Which orbitals give the best lower bound from a few operators: one C=O bond and two lone pairs of glycolic acid with its C3–O4 bond stretched to 1.40 Å

Glycolic acid (C₂H₄O₃, SMILES OCC(=O)O, with its heavy atoms numbered from the left), with its C3–O4 bond stretched from 1.20 to 1.40 Å. Its heavy atoms lie in the xy plane. We keep 8 electrons in 6 localized RHF/6-31G orbitals, and freeze the other 32. Filled in the mean field: 1 = s(O4), 2 = σ(C3–O4), 3 = p(O4), 4 = πz(C3–O4). Empty: 5 = σ*(C3–O4), 6 = πz*(C3–O4).

Let a_p and b_p remove an up and a down electron from orbital p, and E_pq = a_p†a_q + b_p†b_q. Then H = Σ h_pq E_pq + ½ Σ (pq|rs) (E_pq E_rs − δ_qr E_ps) is defined by these rounded integrals, with h_pq = h_qp and (pq|rs) = (qp|rs) = (rs|pq). Any others are set to zero. That can drop small repulsion integrals, apart from their mean field, which we add to h. With that and the rounding, this H is only a model of the active space. Energies are in millihartree.
h11 = −5348, h22 = −5081, h33 = −4836, h44 = −4537, h55 = −3993, h66 = −3168, h12 = −440, h13 = 2, h15 = 85, h23 = 4, h25 = 875, h35 = −2, h46 = 817
(11|11) = 848, (11|22) = 546, (11|33) = 714, (11|44) = 634, (11|55) = 565, (11|66) = 397, (22|22) = 778, (22|33) = 593, (22|44) = 579, (22|55) = 705, (22|66) = 511, (33|33) = 728, (33|44) = 596, (33|55) = 578, (33|66) = 403, (44|44) = 606, (44|55) = 561, (44|66) = 443, (55|55) = 686, (55|66) = 514, (66|66) = 531
(12|12) = 31, (13|13) = 124, (14|14) = 99, (15|15) = 58, (16|16) = 35, (23|23) = 46, (24|24) = 53, (25|25) = 189, (26|26) = 26, (34|34) = 29, (35|35) = 28, (36|36) = 9, (45|45) = 27, (46|46) = 121, (56|56) = 36
(11|12) = −7, (11|15) = 62, (11|25) = −177, (11|46) = −189, (22|12) = 47, (22|15) = −78, (22|25) = −51, (22|46) = −43, (33|12) = 40, (33|13) = −2, (33|15) = −11, (33|25) = −162, (33|35) = 2, (33|46) = −148, (44|12) = 34, (44|15) = −20, (44|25) = −110, (44|46) = −123, (55|12) = 29, (55|15) = −57, (55|23) = −2, (55|25) = −52, (55|46) = −45, (66|12) = 5, (66|15) = −44, (66|25) = 50, (66|46) = 42
(12|15) = −33, (12|25) = −34, (12|46) = −16, (13|23) = 43, (13|35) = −22, (14|16) = −57, (14|24) = 37, (14|26) = −10, (14|45) = −17, (14|56) = 14, (15|25) = −12, (15|46) = −20, (16|24) = −25, (16|45) = 6, (16|56) = −14, (23|35) = −27, (24|26) = 6, (24|45) = −13, (24|56) = 35, (25|46) = 118, (26|45) = 22, (26|56) = 18, (34|36) = −14

E₀ is the lowest energy of this finite-basis H for 8 electrons with total spin 0. ⟨H⟩ is linear in the moments γ_pq = ⟨E_pq⟩ and Γ(pq|rs) = ⟨E_pq E_rs⟩ − δ_qr γ_ps, the spin-free one- and two-electron reduced density matrices (RDMs). As H is real, we can take the state to be real, with γ_pq = γ_qp and Γ(pq|rs) = Γ(rs|pq) = Γ(qp|sr). Minimizing ⟨H⟩ over all values of the moments that meet a chosen set of necessary conditions is a semidefinite program, and gives a lower bound (the variational 2-RDM method, or bootstrap).

Our operators are the excitations E_pq, the triplet excitations M_pq = √6 b_p†a_q, the singlet pairs S_pq = b_q a_p + b_p a_q, the triplet pairs T_pq = √6 a_q a_p, the hole pairs S† and T†, and c_p = √2 a_p and c†. The square roots only clear fractions. Averaging a state over all directions of its spin leaves γ and Γ unchanged, so we always do so, for trial states too. Then γ and Γ determine the averages of our operators' products. Normal ordering gives
⟨E_pq†E_rs⟩ = δ_pr γ_qs + Γ(qp|rs)
⟨S_pq†S_rs⟩ = Γ(pr|qs) + Γ(ps|qr)
⟨T_pq†T_rs⟩ = Γ(pr|qs) − Γ(ps|qr)
For holes, add 2δ_pq w_rs + 2δ_rs w_pq − δ_ps w_rq − δ_rq w_ps to each Γ(pq|rs), where w = δ − γ.

The N-representability conditions that we impose are:
- Sum rules, two for the number of electrons and one for the total spin: Σ γ_pp = 8, Σ_r Γ(pq|rr) = 7γ_pq and Σ_r Γ(pr|rq) = −2γ_pq.
- Box bounds: 0 ≤ γ_pp ≤ 2, 0 ≤ Γ(pp|qq) ≤ 4, and any other γ is within ±1 and Γ within ±2.
- ⟨A†A⟩ ≥ 0 for each single operator A above.
- The square O†O has ⟨O†O⟩ ≥ 0 for every real combination O of the operators in a chosen basis, so that their moment matrix ⟨A†B⟩ is positive semidefinite. It has a block for each type of operator, and the constant 1 counts as type E. Complete blocks give the P (S, T), Q (S†, T†) and G (E, M) conditions.

This H is small enough to diagonalize, so we do that first. To make a trial state, we take the main kets of the exact lowest state, and optimize and round their amplitudes. This trial state, which we don't normalize, gives an upper bound. In its kets, pq creates the singlet pair a_p†b_q† + a_q†b_p†, and pp creates a_p†b_p†.
ψ = 200|11 22 33 44⟩ − 29|11 22 33 66⟩ + 17|11 22 33 46⟩ − 17|11 33 44 55⟩ − 10|11 25 33 46⟩ + 5|11 24 33 56⟩ + 5|15 22 33 46⟩ − 5|22 33 44 55⟩ − 4|11 22 33 55⟩ + 4|11 25 33 66⟩ + 4|11 33 55 66⟩ − 4|12 33 44 55⟩ − 3|11 22 44 55⟩ − 3|11 25 33 44⟩ − 3|11 33 44 66⟩ − 3|22 33 44 66⟩ − 2|15 22 33 66⟩ − |12 33 44 66⟩
Its energy is U ≈ −22827.812, and its correlation energy, counted from its first ket, is 68. The orbitals hold 2.00, 1.97, 2.00, 1.92, 0.04 and 0.08 electrons, each rounded separately. By the gap we mean U minus the lower bound, and by a gain or loss a rise or fall of the lower bound. We also solve with complete blocks beforehand, and use that bound and E₀ to judge our progress and decide when to stop.

We start with these operators in the basis:
Complete blocks: M, S, T
The bound is then −23112.3.

A complete block is the same condition in any orbitals, but a few operators are not, and nor are the box bounds. We add up to 19 operators in these orbitals, and then start again in delocalized orbitals that span the same space. To set that budget, we made a first run in each set of orbitals, not shown here. Each could go past 14 operators while its gap was still large, but had to stop once it had 26 or more. They added 19 and 21 respectively. We took the smallest number, but at least 14. At each step we look for single operators or small groups that would rule out the current minimizer, and shortlist them, mainly by cheap estimates that use ψ. We try each candidate by solving again, and keep the one that raises the bound most per operator. Those that we show or work through are picked afterwards: the winner, and a sample that favours large gains and violations. Choices are made before rounding, and ties or very near ties are broken arbitrarily. Gains, losses and computed bounds follow from the rounded gaps, so a very small gain or loss shows as zero. Moments, matrix entries, weights and other diagnostics are each rounded from unrounded values, so they can disagree in the last digits, or show as zero when small. Numbers are computed in floating point unless they are called proved. Proved bounds are rounded outwards, and the windows between them come from the printed numbers, as do percentages. By the minimizer we mean the optimal moments, taken near their analytic centre if they aren't unique.

In tables, O combines the new operators, and perhaps some already in the basis, so that its square has a negative average at the minimizer.

Steps 1 and 2, showing only what we keep:
step | gap | add | O | ⟨O†O⟩ | in ψ | gain
1 | 284.5 | E25, E64, E66 | E25 + 0.6 E64 + 0.4 E66 | −0.83 | 0.52 | 68.8
2 | 215.7 | E52 | E25 + 0.6 E52 + 0.5 E64 + 0.5 E66 | −0.79 | 0.88 | 81.3

The dual solution is a certificate: it writes ⟨H⟩ as the bound plus nonnegative terms, such as weighted squares. A term's slack is its value in ψ, so the slacks add up to the gap and show where the bound, or ψ, falls short. In a tight certificate, an operator's square can therefore have a large weight only if the operator nearly annihilates ψ. A certificate's split into squares isn't unique, so squares that we quote in different places can come from different splits. If a square averages to −v at the minimizer, forcing it up to zero should raise the bound by about kv²/2, where k is its stiffness. A new operator often gains more than that, since it allows other squares too. One extra solve gives the stiffness of every square: 1/k = gᵀ(∇²Φ)⁻¹g, where g is the gradient of that average with respect to the independent moments, and Φ = −μ Σ log det is the interior-point solver's barrier, summed over the blocks and scalar inequalities, at the central path's point with μ = gap/200.

Step 3. The gap is 134.4. We try 24 candidates, and show 8.
Terms with most slack, taking at most one from each block: the square of E25 + 0.35 E66 + 0.31 E64 + 0.27 E52 with weight 275 has 45; the square of M65 − 0.81 M42 + 0.31 M41 − 0.17 M62 + … with weight 51 has 23.
(a) The minimizer has Γ(25|64) = −0.32 (0.05 in ψ; coefficient 236 in ⟨H⟩, counting every term with this moment) and Γ(46|64) = −0.30 (0.03 in ψ; coefficient 121 in ⟨H⟩). For A = E46, B = E25, C = E64 and D = E52,
⟨A†A⟩ = γ66 + Γ(46|64) = 0.35
⟨A†B⟩ = Γ(25|64) = −0.32, ⟨B†B⟩ = γ55 + Γ(25|52) = 0.27
⟨A†C⟩ = Γ(46|46) = −0.56, ⟨B†C⟩ = Γ(25|46) = −0.33, ⟨C†C⟩ = γ44 + Γ(46|64) = 1.38
⟨A†D⟩ = Γ(25|46) = −0.33, ⟨B†D⟩ = Γ(25|25) = −0.26, ⟨C†D⟩ = Γ(25|64) = −0.32, ⟨D†D⟩ = γ22 + Γ(25|52) = 1.75
So O = A + 0.9B + 0.6C + 0.4D has ⟨O†O⟩ = −0.86, against 0.39 in ψ.
Adding E46 would give the enlarged matrix the lowest eigenvalue −0.47, whose eigenvector's square has stiffness 450, which suggests a gain of 50. It gains 50.1.
(b) The minimizer has γ55 = 0.32 (0.04 in ψ) and Γ(11|25) = 0.28 (−0.10 in ψ; coefficient −354 in ⟨H⟩). For A = T12† and B = T15†,
⟨A†A⟩ = 6 − 3γ11 − 3γ22 + Γ(11|22) − Γ(12|21) = 0.03
⟨A†B⟩ = −3γ25 + Γ(11|25) − Γ(12|51) = 0.65, ⟨B†B⟩ = 6 − 3γ11 − 3γ55 + Γ(11|55) − Γ(15|51) = 0.03
So O = A − B has ⟨O†O⟩ = −1.2, against less than 0.01 in ψ.
Adding T12† and T15† would give eigenvalue −0.62 and stiffness 65, so we expect 12. They gain 12.5.
Gains from other candidates: E11, E15 and E46 → 95.5; E11 and E46 → 75.7; E15 and E46 → 78.7; E21 → 1.5; E33 and E46 → 71.0; S33† and S46† → 11.8.
We keep E46, which moves an electron from πz*(C3–O4) to πz(C3–O4). The new certificate has E46 in the square of E25 + 0.4 E66 + 0.39 E46 + 0.28 E52 + …, with weight 243, and its cross terms with E46 supply 190 of the coefficient 236 of Γ(25|64) in ⟨H⟩.

Step 4. The gap is 84.3. We try 23 candidates, and show 9.
(a) The minimizer has Γ(46|64) = −0.26 (0.03 in ψ; coefficient 121 in ⟨H⟩) and Γ(33|46) = 0.55 (0.27 in ψ; coefficient −296 in ⟨H⟩). For A = E46, B = E64, C = E66 and D = E33,
⟨A†A⟩ = γ66 + Γ(46|64) = 0.22
⟨A†B⟩ = Γ(46|46) = −0.45, ⟨B†B⟩ = γ44 + Γ(46|64) = 1.52
⟨A†C⟩ = Γ(46|66) = −0.15, ⟨B†C⟩ = γ46 + Γ(46|66) = 0.07, ⟨C†C⟩ = γ66 + Γ(66|66) = 0.75
⟨A†D⟩ = Γ(33|46) = 0.55, ⟨B†D⟩ = Γ(33|46) = 0.55, ⟨C†D⟩ = Γ(33|66) = 0.69, ⟨D†D⟩ = γ33 + Γ(33|33) = 3.35
So O = A + 0.4B + 0.4C − 0.3D has ⟨O†O⟩ = −0.20, against 0.32 in ψ.
Adding E33 would give eigenvalue −0.23 and stiffness 500, so we expect 13. It gains 20.9.
(b) The minimizer has Γ(15|46) = 0.62 (0.09 in ψ; coefficient −40 in ⟨H⟩), Γ(46|64) = −0.26 (0.03 in ψ; coefficient 121 in ⟨H⟩), Γ(15|64) = 0.12 (−0.02 in ψ; coefficient −40 in ⟨H⟩), γ44 = 1.78, γ55 = 0.23, γ66 = 0.48, Γ(15|51) = −0.18 and Γ(46|46) = −0.45. For O = E15 − 0.6 E46 − 0.5 E64,
⟨O†O⟩ = [γ55 + Γ(15|51)] + 0.36[γ66 + Γ(46|64)] + 0.25[γ44 + Γ(46|64)] − 1.2Γ(15|64) − Γ(15|46) + 0.6Γ(46|46) = 0.05 + 0.08 + 0.38 − 0.14 − 0.62 − 0.27 = −0.52, against 0.30 in ψ.
Adding E15 would give eigenvalue −0.40 and stiffness 260, so we expect 21. It gains 28.6.
Gains from other candidates: the constant → 18.8; E11 and E15 → 45.4; E11, E15 and E51 → 46.8; E21 → 2.5; E51 → 12.0; S46† and S66† → 8.2; T12† and T15† → 7.5.
We keep E15, which moves an electron from σ*(C3–O4) to s(O4). Since E15 puts an electron into the nearly full s(O4), it nearly annihilates ψ, and its square averages to only 0.0070 there. The new certificate has E15 in the square of E25 + 0.52 E46 + 0.41 E66 − 0.34 E15 + …, with weight 227, and its cross terms with E15 supply −64 of the coefficient −88 of Γ(15|66) in ⟨H⟩.

Step 5. The gap is 55.7. We try 21 candidates.
Terms with most slack: the square of M21 + 0.76 M11 + 0.51 M25 + 0.45 M15 + … with weight 47 has 11; the square of E25 + 0.52 E46 + 0.41 E66 − 0.34 E15 + … with weight 227 has 11.
As a check, we then solve for each operator not yet in block E, with these gains: the constant → 14.0; E11 → 16.8; E12 → 1.6; E13 → 0.0; E14 → 0.0; E16 → 0.0; E21 → 2.1; E22 → 8.1; E23 → 0.1; E24 → 0.0; E26 → 0.0; E31 → 0.0; E32 → 0.0; E33 → 16.6; E34 → 0.0; E35 → 0.1; E36 → 0.0; E41 → 0.0; E42 → 0.0; E43 → 0.0; E44 → 10.2; E45 → 0.0; E51 → 1.8; E53 → 0.0; E54 → 0.0; E55 → 1.0; E56 → 0.0; E61 → 0.0; E62 → 0.0; E63 → 0.0; E65 → 0.0.
The best of these is also the best of our candidates. We keep E11, which counts the electrons in s(O4).

Steps 6 to 13, showing only what we keep:
step | gap | add | O | ⟨O†O⟩ | in ψ | gain
6 | 38.9 | E22 | E11 + E15 − E46 − 0.9 E22 − 0.5 E66 − 0.3 E64 | −0.25 | 0.12 | 6.7
7 | 32.2 | E33 | E25 + 0.6 E11 − 0.54 E33 + 0.14 E64 + 0.1 E52 | −0.052 | 0.016 | 3.6
8 | 28.57 | E51 | E46 + 0.3 E66 + 0.2 E64 + 0.13 E52 − 0.12 E11 − 0.07 E51 | −0.0084 | 0.020 | 2.08
9 | 26.49 | E55 | E22 + 0.7 E55 − 0.6 E33 − 0.5 E15 − 0.4 E11 | −0.030 | 0.015 | 2.14
10 | 24.35 | S11†, S33†, S44†, S66† | S11† + S44† + 0.8 S33† + 0.3 S66† | −0.45 | 0.089 | 5.28
11 | 19.07 | S22†, S55† | S22† + 0.7 S44† + 0.2 S66† + 0.1 S55† | −0.092 | 0.028 | 3.99
12 | 15.08 | S12† | S12† + 0.8 S44† + 0.1 S66† | −0.047 | 0.0029 | 2.24
13 | 12.84 | S46† | S12† − 0.9 S46† + 0.8 S11† + 0.6 S44† | −0.059 | 0.020 | 1.15

With 19 operators added, the bound is −22839.50 and the gap is 11.69.

The sum-of-squares certificate for the conditions that we chose, rounded to rational numbers and verified in exact arithmetic, proves E₀ ≥ −22839.51. These are some of its main squares:
weight | operator | slack
407 | E25 + 0.3 E46 + 0.27 E66 + 0.17 E64 + … | 1.4
102 | S11† + 0.87 S12† + 0.6 S22† + 0.42 S33† + … | 0.4
100 | E46 + 0.42 E55 + 0.3 E22 − 0.25 E15 + … | 0.7
To see why E25 and E64 go together, note that E25|11 25 33 46⟩ = 2 E64|11 22 33 44⟩ and E25|11 24 33 56⟩ = −E64|11 22 33 44⟩. In ψ, |11 25 33 46⟩, |11 24 33 56⟩ and |11 22 33 44⟩ have amplitudes −10, 5 and 200, so they cancel in E25 + 0.12 E64. Its square averages to 0.019 in ψ, against 0.047 for E25 alone.
The operator S12† + 0.3 S22† puts an electron into the combination of orbitals φ1 + 0.3φ2 (where φ_p is orbital p), which already holds 2.00 electrons. So its square averages to only 0.00025 in ψ, against 0.0016 for S12† alone.
The sum E22 + E55 counts the electrons in σ(C3–O4) and σ*(C3–O4) together, and that number fluctuates much less than its parts: its variance is 0.0088 in ψ, against 0.055 for E55 alone.

With the trial state, we have proved −22839.51 ≤ E₀ ≤ −22827.81, a window of 11.70, or 17% of ψ's correlation energy. Our earlier diagonalization gave E₀ ≈ −22828.26, so the lower bound is off by 11.25 and the upper by 0.45.

Now take delocalized orbitals. In terms of the first set of orbitals χ, they are:
1 = s(O4) + σ(C3–O4) ≈ 0.69χ1 + 0.72χ2
2 = s(O4) − σ(C3–O4) ≈ 0.72χ1 − 0.69χ2
3 = p(O4) ≈ χ3
4 = πz(C3–O4) ≈ χ4
5 = πz*(C3–O4) ≈ χ6
6 = σ*(C3–O4) ≈ χ5
The integrals are rounded afresh, so E₀ may change a little:
h11 = −5648, h22 = −4781, h33 = −4836, h44 = −4537, h55 = −3168, h66 = −3993, h12 = −153, h13 = 4, h16 = 691, h26 = −545, h45 = 817
(11|11) = 752, (11|22) = 646, (11|33) = 691, (11|44) = 639, (11|55) = 462, (11|66) = 667, (22|22) = 673, (22|33) = 616, (22|44) = 574, (22|55) = 446, (22|66) = 602, (33|33) = 728, (33|44) = 596, (33|55) = 403, (33|66) = 578, (44|44) = 606, (44|55) = 443, (44|66) = 561, (55|55) = 531, (55|66) = 514, (66|66) = 686
(12|12) = 131, (13|13) = 127, (14|14) = 112, (15|15) = 30, (16|16) = 114, (23|23) = 44, (24|24) = 40, (25|25) = 31, (26|26) = 133, (34|34) = 29, (35|35) = 9, (36|36) = 28, (45|45) = 121, (46|46) = 27, (56|56) = 36
(11|12) = −13, (11|16) = −135, (11|26) = 68, (11|45) = −129, (22|12) = 50, (22|16) = −40, (22|26) = 78, (22|45) = −103, (33|12) = 62, (33|13) = −4, (33|16) = −125, (33|26) = 104, (33|45) = −148, (44|12) = 29, (44|16) = −94, (44|26) = 62, (44|45) = −123, (55|12) = −57, (55|16) = 6, (55|26) = −66, (55|45) = 42, (66|12) = −69, (66|16) = −77, (66|26) = −5, (66|45) = −45
(12|26) = 94, (12|36) = −2, (12|45) = −73, (13|23) = 41, (13|26) = −2, (13|36) = −35, (13|45) = 2, (14|15) = −41, (14|24) = 25, (14|25) = −40, (14|46) = −21, (14|56) = 35, (15|24) = −25, (15|25) = 5, (15|46) = 20, (15|56) = 3, (16|26) = −66, (16|45) = 72, (23|36) = 3, (24|25) = −10, (24|46) = −3, (24|56) = −15, (25|46) = −11, (25|56) = −22, (26|45) = −96, (34|35) = −14

As before, we first diagonalize H, solve with complete blocks, and make a trial state:
ψ = 200|11 22 33 44⟩ − 29|11 22 33 55⟩ + 17|11 22 33 45⟩ − 14|11 33 44 66⟩ + 10|11 26 33 45⟩ − 7|22 33 44 66⟩ − 6|12 33 44 66⟩ − 5|11 33 44 55⟩ − 4|11 22 33 66⟩ − 4|11 24 33 56⟩ − 4|11 26 33 55⟩ + 4|14 22 33 56⟩ − 4|16 22 33 45⟩ − 3|11 22 44 66⟩ + 3|11 26 33 44⟩ + 3|11 33 55 66⟩ + 2|12 33 55 66⟩ − 2|16 22 33 44⟩ + 2|16 22 33 55⟩
Its energy is U ≈ −22830.952, and its correlation energy, counted from its first ket, is 68. The orbitals hold 1.99, 1.97, 2.00, 1.92, 0.08 and 0.04 electrons.

With the same starting basis, the bound is −23121.4.

Step 1. The gap is 290.4. We try 12 candidates, and show 8.
Terms with most slack: the square of M46 + 0.91 M56 + 0.46 M52 − 0.34 M51 + … with weight 39 has 60; the square of T56 + 0.54 T25 + 0.47 T46 − 0.32 T15 + … with weight 77 has 48; the square of S66 + 0.83 S55 − 0.39 S26 + 0.38 S44 + … with weight 20 has 25.
(a) The minimizer has γ55 = 0.75 (0.08 in ψ), Γ(45|55) = −0.30 (−0.03 in ψ; coefficient 84 in ⟨H⟩), γ44 = 1.63, γ45 = 0.20, Γ(44|55) = 0.84, Γ(45|54) = −0.30 and Γ(55|55) = 0.37. For O = S45† + 0.5 S55†,
⟨O†O⟩ = [2 − γ44 − γ55 + Γ(44|55) + Γ(45|54)] + 0.25[4 − 4γ55 + 2Γ(55|55)] + [2Γ(45|55) − 2γ45] = 0.16 + 0.44 − 1.00 = −0.40, against 0.68 in ψ.
Adding S45† and S55† would give eigenvalue −0.33 and stiffness 750, so we expect 41. They gain 25.1.
(b) The minimizer has Γ(33|33) = 1.10 (2.00 in ψ), Γ(13|13) = −0.26 (0.00 in ψ; coefficient 127 in ⟨H⟩), γ11 = 1.83, γ33 = 1.55 and Γ(11|11) = 1.81. For O = S33† + 0.7 S11†,
⟨O†O⟩ = [4 − 4γ33 + 2Γ(33|33)] + 0.49[4 − 4γ11 + 2Γ(11|11)] + 2.8Γ(13|13) = 0.00 + 0.15 − 0.73 = −0.58, against 0.006 in ψ.
Adding S11† and S33† would give eigenvalue −0.38 and stiffness 250, so we expect 18. They gain 20.1.
(c) The minimizer has Γ(26|45) = 0.98 (0.22 in ψ; coefficient −192 in ⟨H⟩) and Γ(26|54) = 0.24 (−0.05 in ψ; coefficient −192 in ⟨H⟩). For A = E26, B = E45, C = E54 and D = E62,
⟨A†A⟩ = γ66 + Γ(26|62) = 0.17
⟨A†B⟩ = Γ(26|54) = 0.24, ⟨B†B⟩ = γ55 + Γ(45|54) = 0.46
⟨A†C⟩ = Γ(26|45) = 0.98, ⟨B†C⟩ = Γ(45|45) = −0.54, ⟨C†C⟩ = γ44 + Γ(45|54) = 1.33
⟨A†D⟩ = Γ(26|26) = −0.44, ⟨B†D⟩ = Γ(26|45) = 0.98, ⟨C†D⟩ = Γ(26|54) = 0.24, ⟨D†D⟩ = γ22 + Γ(26|62) = 1.54
So O = A − 0.8B − 0.7C + 0.6D has ⟨O†O⟩ = −2.4, against 0.89 in ψ.
Adding E26, E45, E54 and E62 would give eigenvalue −1.0 and stiffness 130, so we expect 65. They gain 78.6.
Gains from other candidates: E26, E45 and E54 → 58.7; S11†, S22†, S33† and S66† → 50.2; S11†, S33† and S44† → 34.2; S22† and S33† → 12.1; T24† and T56† → 14.6.
We keep E26, E45, E54 and E62.

Step 2. The gap is 211.8. We try 24 candidates, and show 9.
Terms with most slack: the square of M56 − 0.53 M41 + 0.46 M46 − 0.35 M51 + … with weight 44 has 39; the square of E26 − 0.5 E45 − 0.49 E54 + 0.29 E62 with weight 107 has 29; the square of S66 − 0.8 S16 + 0.76 S55 + 0.51 S26 + … with weight 13 has 24.
(a) The minimizer has Γ(16|45) = −0.57 (−0.11 in ψ; coefficient 144 in ⟨H⟩) and Γ(45|54) = −0.38 (0.03 in ψ; coefficient 121 in ⟨H⟩). For A = E16, B = E45, C = E54 and D = E55,
⟨A†A⟩ = γ66 + Γ(16|61) = 0.16
⟨A†B⟩ = Γ(16|54) = −0.15, ⟨B†B⟩ = γ55 + Γ(45|54) = 0.46
⟨A†C⟩ = Γ(16|45) = −0.57, ⟨B†C⟩ = Γ(45|45) = −0.53, ⟨C†C⟩ = γ44 + Γ(45|54) = 1.24
⟨A†D⟩ = Γ(16|55) = −0.32, ⟨B†D⟩ = Γ(45|55) = −0.32, ⟨C†D⟩ = γ45 + Γ(45|55) = −0.12, ⟨D†D⟩ = γ55 + Γ(55|55) = 1.21
So O = A + 0.7B + 0.6C + 0.4D has ⟨O†O⟩ = −0.81, against 0.47 in ψ.
Adding E16 and E55 would give eigenvalue −0.65 and stiffness 320, so we expect 68. They gain 124.8, and separately they gain 22.2 and 58.4.
(b) The minimizer has Γ(26|55) = 0.58 (0.03 in ψ; coefficient −132 in ⟨H⟩), γ22 = 1.81, γ55 = 0.84, γ66 = 0.39, Γ(26|26) = −0.35, Γ(26|62) = −0.17 and Γ(55|55) = 0.37. For O = E26 − 0.6 E55 + 0.4 E62,
⟨O†O⟩ = [γ66 + Γ(26|62)] + 0.36[γ55 + Γ(55|55)] + 0.16[γ22 + Γ(26|62)] − 1.68Γ(26|55) + 0.8Γ(26|26) = 0.22 + 0.44 + 0.26 − 0.97 − 0.28 = −0.33, against 0.24 in ψ.
Adding E55 would give eigenvalue −0.40 and stiffness 620, so we expect 50. It gains 58.4.
Gains from other candidates: E16 → 22.2; E16, E33 and E55 → 145.7; E31 → 0.6; E33 and E55 → 89.3; E61 → 22.4; S45† and S55† → 23.2; T23† and T36† → 11.8.
We keep E16 and E55. The new certificate has E55 in the square of E26 − 0.84 E16 − 0.61 E45 − 0.59 E55 + …, with weight 126.

Step 3. The gap is 87.0. We try 21 candidates, and show 8.
Slack in each block or other part of the certificate, leaving out any that rounds to zero: single operators 2, E 22, M 51, S 12.
Terms with most slack: the square of E26 − 0.87 E16 − 0.61 E45 − 0.59 E55 + … with weight 123 has 21; the square of M16 + 0.57 M11 + 0.27 M66 − 0.26 M22 + … with weight 80 has 14.
add | lowest eigenvector of the enlarged matrix | eigenvalue −v | eigenvector's square in ψ | k | kv²/2 | gain
1 | 0.7 E45 + 0.4 E55 − 0.3 E26 − 0.4 + … | −0.13 | 0.11 | 1700 | 14 | 15.0
E21 | 0.7 E21 − 0.5 E45 + 0.4 E26 − 0.3 E55 + … | −0.18 | 0.043 | 290 | 4.7 | 12.7
E21, E33 | 0.6 E45 − 0.5 E21 + 0.4 E55 − 0.3 E26 + … | −0.44 | 0.25 | 150 | 15 | 35.6
E22 | 0.8 E45 + 0.4 E55 − 0.3 E26 − 0.2 E22 + … | −0.12 | 0.12 | 560 | 4.0 | 10.3
E32 | 0.9 E16 + 0.4 E32 + 0.2 E55 + 0.1 E54 + … | −0.061 | 0.042 | 73 | 0.1 | 0.5
E33 | 0.7 E45 + 0.4 E55 − 0.4 E26 − 0.3 E33 + … | −0.28 | 0.26 | 290 | 11 | 20.9
E61 | 0.6 E16 − 0.5 E26 + 0.4 E45 + 0.2 E61 + … | −0.086 | 0.089 | 5700 | 21 | 19.2
T13†, T23† | 0.7 T13† + 0.7 T23† | −0.54 | 0 | 85 | 12 | 13.3
We keep E33, which counts the electrons in p(O4).

Step 4. The gap is 66.1. We try 21 candidates, and show 7.
add | eigenvector | −v | in ψ | k | kv²/2 | gain
E12 | 0.7 E12 − 0.5 E45 − 0.4 E55 + 0.2 E26 + … | −0.12 | 0.052 | 410 | 3.0 | 11.3
E21 | 0.7 E21 − 0.6 E45 − 0.3 E55 + 0.2 E26 + … | −0.16 | 0.043 | 470 | 6.0 | 14.7
E36 | 0.7 E16 + 0.5 E36 + 0.4 E26 − 0.1 E45 + … | −0.021 | 0.010 | 100 | <0.1 | 0.0
E61 | 0.6 E16 + 0.5 E45 − 0.4 E26 + 0.2 E61 + … | −0.072 | 0.062 | 6000 | 16 | 17.3
S11†, S33†, S44† | 0.7 S33† + 0.5 S11† + 0.5 S44† | −0.22 | 0.024 | 360 | 8.7 | 10.3
S22†, S33†, S44† | 0.7 S33† + 0.5 S22† + 0.5 S44† | −0.23 | 0.039 | 360 | 10 | 7.7
T13†, T23† | 0.7 T13† + 0.7 T23† | −0.33 | 0 | 120 | 6.5 | 8.4
We keep E61, which moves an electron from s(O4) + σ(C3–O4) to σ*(C3–O4).

Step 5. The gap is 48.8. We try 19 candidates, and show 8.
Terms with most slack: the square of E26 − 0.76 E45 − 0.59 E16 − 0.56 E55 + … with weight 147 has 10; the square of M16 + 0.84 M12 − 0.63 M66 + 0.6 M11 + … with weight 39 has 8.
add | eigenvector | −v | in ψ | k | kv²/2 | gain
E12 | 0.7 E12 − 0.6 E45 − 0.3 E55 − 0.2 E54 + … | −0.10 | 0.040 | 430 | 2.2 | 9.1
E12, E21, E66 | 0.5 E45 − 0.5 E21 − 0.5 E12 + 0.3 E66 + … | −0.22 | 0.044 | 240 | 5.8 | 18.2
E21 | 0.7 E21 − 0.6 E45 − 0.3 E55 + 0.2 E26 + … | −0.12 | 0.040 | 500 | 3.6 | 9.6
E23 | 0.5 E23 − 0.4 E26 + 0.4 E45 + 0.4 E16 + … | −0.049 | 0.035 | 130 | 0.2 | 0.4
E32 | 0.6 E16 + 0.6 E32 + 0.5 E45 + 0.2 E55 + … | −0.063 | 0.020 | 78 | 0.2 | 0.4
E44 | 0.6 E26 − 0.4 E55 + 0.3 E33 − 0.3 E44 + … | −0.034 | 0.021 | 450 | 0.3 | 1.1
S22†, S33†, S44† | 0.7 S33† + 0.6 S22† + 0.5 S44† | −0.22 | 0.037 | 380 | 9.2 | 6.7
T13†, T23† | 0.7 T13† + 0.7 T23† | −0.26 | 0 | 140 | 4.7 | 5.8
We keep E21, which moves an electron from s(O4) + σ(C3–O4) to s(O4) − σ(C3–O4). Since E21 puts an electron into the nearly full s(O4) − σ(C3–O4), it nearly annihilates ψ, and its square averages to only 0.030 there. The new certificate has E21 in the square of E16 + 0.92 E45 − 0.64 E26 − 0.5 E21 + …, with weight 114, and its cross terms with E21 supply −105 of the coefficient −146 of Γ(12|45) in ⟨H⟩.

Steps 6 to 11, showing only what we keep:
step | gap | add | O | ⟨O†O⟩ | in ψ | gain
6 | 39.2 | T16†, T26† | T16† − T26† | −0.22 | 0.013 | 10.5
7 | 28.74 | E12 | E26 + 0.7 E12 + 0.3 E21 − 0.3 E55 − 0.1 E54 + 0.1 E62 | −0.023 | 0.013 | 2.73
8 | 26.01 | E66 | E12 + 0.7 E16 + 0.5 E21 − 0.5 E66 + 0.4 E26 | −0.012 | 0.0058 | 1.50
9 | 24.51 | E11 | E26 − 0.7 E11 + 0.65 E33 + 0.5 E45 | −0.032 | 0.010 | 1.63
10 | 22.88 | S11†, S33†, S44†, S55† | S44† + 0.9 S33† + 0.8 S11† + 0.2 S55† | −0.36 | 0.029 | 5.05
11 | 17.83 | S66† | S33† + 0.8 S11† + 0.1 S66† | −0.046 | 0.014 | 2.53

With 19 operators added, the bound is −22846.25 and the gap is 15.30.

The sum-of-squares certificate for the conditions that we chose, rounded to rational numbers and verified in exact arithmetic, proves E₀ ≥ −22846.26. These are some of its main squares:
weight | operator | slack
262 | E16 − 0.69 E26 + 0.25 E55 + 0.18 E45 + … | 1.0
133 | E26 − 0.53 E45 + 0.46 E12 − 0.33 E66 + … | 1.1
90 | E45 + 0.22 E55 + 0.18 E66 − 0.18 E21 + … | 0.7

With the trial state, we have proved −22846.26 ≤ E₀ ≤ −22830.95, a window of 15.31, or 23% of ψ's correlation energy. Our earlier diagonalization gave E₀ ≈ −22831.58, so the lower bound is off by 14.68 and the upper by 0.63.

Each set of orbitals has its own trial state, and complete blocks would leave them gaps of 3.11 and 3.31. So to compare them, we give how far each gap is above that:
operators added, at most | localized orbitals | delocalized orbitals
0 | 281.4 | 287.1
4 | 131.3 | 208.5
8 | 29.1 | 45.5
11 | 21.24 | 25.43
15 | 15.96 | 19.57
19 | 8.58 | 11.99